Bose–Hubbard model on the sodalite net at filling 3

Each site of the infinite sodalite net (the corners and edges of space-filling truncated octahedra) holds any number of bosons, n = b†b. A site has 4 neighbours.
H = −Σ_⟨ij⟩ K_ij + Σ u_i, with K_ij = b_i†b_j + h.c. and u = 15n(n − 1).
Bound e, the lowest energy per site at mean density ⟨n⟩ = 3.

Bounds and percentage ranges are rounded outwards (lower ends down, upper ends up). Gaps and other percentages come from the printed numbers.

Anderson's bound writes H as a sum of overlapping cluster Hamiltonians h, each at least its lowest level. A chemical potential handles the density: replacing u by v = u − 64n shifts e by −192. Each h conserves N = Σ n, so small N can be diagonalized (levels at or near the minimum are rounded down, to certified floors). For the tail of large N, h is bounded by a sum of one-site floors, since ±K_ij ≤ n_i + n_j.
A bond has h = −K₁₂ + ¼(v₁ + v₂). On |3, 3⟩, |4, 2⟩, |5, 1⟩, |6, 0⟩ (symmetrized) it is [−51, −2√6, 0, 0; −2√6, −87/2, −√10, 0; 0, −√10, −21, −√6; 0, 0, −√6, 33/2]. For N = 0…6 the lowest levels are 0, −17, −32.5, −42.675, −50.372, −53.436, −53.4813. For whole n the floor is 3.75n² − 20.75n ≥ 5n − 43.5 on each end, so h ≥ 5N − 87, which is at least −52 from N = 7 on. So e ≥ 192 + 2 × (−53.4813) ≥ 85.037.

For the star of bonds around a site, let h be 0.64u − 46.6n at the centre, plus the mean of 0.36u − 24n − 2K over its 4 neighbours. For N = 0…19 the lowest levels are 0, −46.625, −74.093, −83.19, −89.879, −96.194, −102.171, −107.713, −111.888, −115.569, −118.812, −121.535, −123.172, −124.232, −124.7873, −124.771, −123.854, −122.308, −120.207, −117.506. For whole n the floor is 9.6n² − 58.2n ≥ 3n − 97.2 on the centre and 1.35n² − 7.85n ≥ 3n − 21.8 on each of 4 tips, so h ≥ 3N − 184.4, which is at least −124.4 from N = 20 on. The stars add up to H with u replaced by u − 70.6n, so e ≥ 211.8 − 124.7873 ≥ 87.012.

Trial states bound e from above. The best Gutzwiller product of one-site states that was found has probabilities P(0), P(1), … ≈ <0.001, 0.002, 0.134, 0.731, 0.130, 0.003, <0.001, … with |⟨b⟩| = 1.23. From its unrounded amplitudes, on-site energy 94.2432 and hopping −6.0039 give e ≤ 88.240. Products of clusters of 2 sites, holding 1/4 of the bonds, give 88.141. Those of 4 sites, holding 1/2 of the bonds, give 88.030.

In the table, a cluster's bonds first have equal weights within a class, each with its share of its ends. Then each u, n and bond gets its own weight. The chemical potential is optimized for every entry. Sectors up to the listed N are certified one by one, on symmetric states, which hold the lowest level by Perron–Frobenius. Gaps from the reweighted bounds to 88.030 are relative to T = 6.04, the size of the hopping energy in the cluster product.
clusters | sites | N ≤ | states in the largest sector | e ≥ (equal) | e ≥ (reweighted) | gap | seconds
bonds | 2 | 24 | 13 | 85.037 | 85.037 | 50% | 0.05
4-rings | 4 | 16 | 145 | 86.539 | 86.539 | 25% | 0.1
stars | 5 | 19 | 609 | 86.932 | 87.030 | 17% | 0.6

Once averaged over the lattice's symmetries, a state has the same ⟨n⟩, ⟨u⟩ and ⟨K⟩ throughout each class, and reweighting exploits that. The optimum of the equally weighted stars has these uncertified averages:
part | averages | its best share of the class's u or K
α: 1 site of degree 4 | ⟨n⟩ = 3.00, ⟨u⟩ = 94.02 | 0.64
β: 4 sites of degree 1 | ⟨n⟩ = 3.00, ⟨u⟩ = 92.73 | 0.36
4 bonds α–β | ⟨K⟩ = 3.22 | 1.00
After reweighting, ⟨u⟩ = 93.55 on sites and ⟨K⟩ = 3.26 on bonds. Leaving the weights of n or of u unoptimized gives 86.946 or 86.932. With all weights free, also making equivalent sites agree on every P(n) up to n = 6 adds nothing visible. At the reweighted optimum (87.030) the 5-site cluster has N = 15, and P(n) ≈ <0.001, 0.001, 0.113, 0.773, 0.111, 0.002, <0.001, … on a site of degree 4, against <0.001, 0.001, 0.128, 0.742, 0.126, 0.003, <0.001, … in the cluster product. Thus 87.030 ≤ e ≤ 88.030, and the Gutzwiller bound is too high by 3.4% to 21% of T.

With the hopping scaled by s, using reweighted stars:
s | e ≥ | Gutzwiller e ≤ | its largest |⟨b⟩|
1/4 | 89.879 | 90.000 | 0
1/2 | 89.415 | 90.000 | 0
3/4 | 88.464 | 89.517 | 1.00
5/4 | 85.254 | 86.591 | 1.33
3/2 | 83.261 | 84.727 | 1.39
2 | 78.889 | 80.602 | 1.47
As e is concave in s, the true hopping energy at s = 1 is at least (78.889 − 88.03)/1 = −9.141 and at most (88.03 − 89.415)/0.5 = −2.77.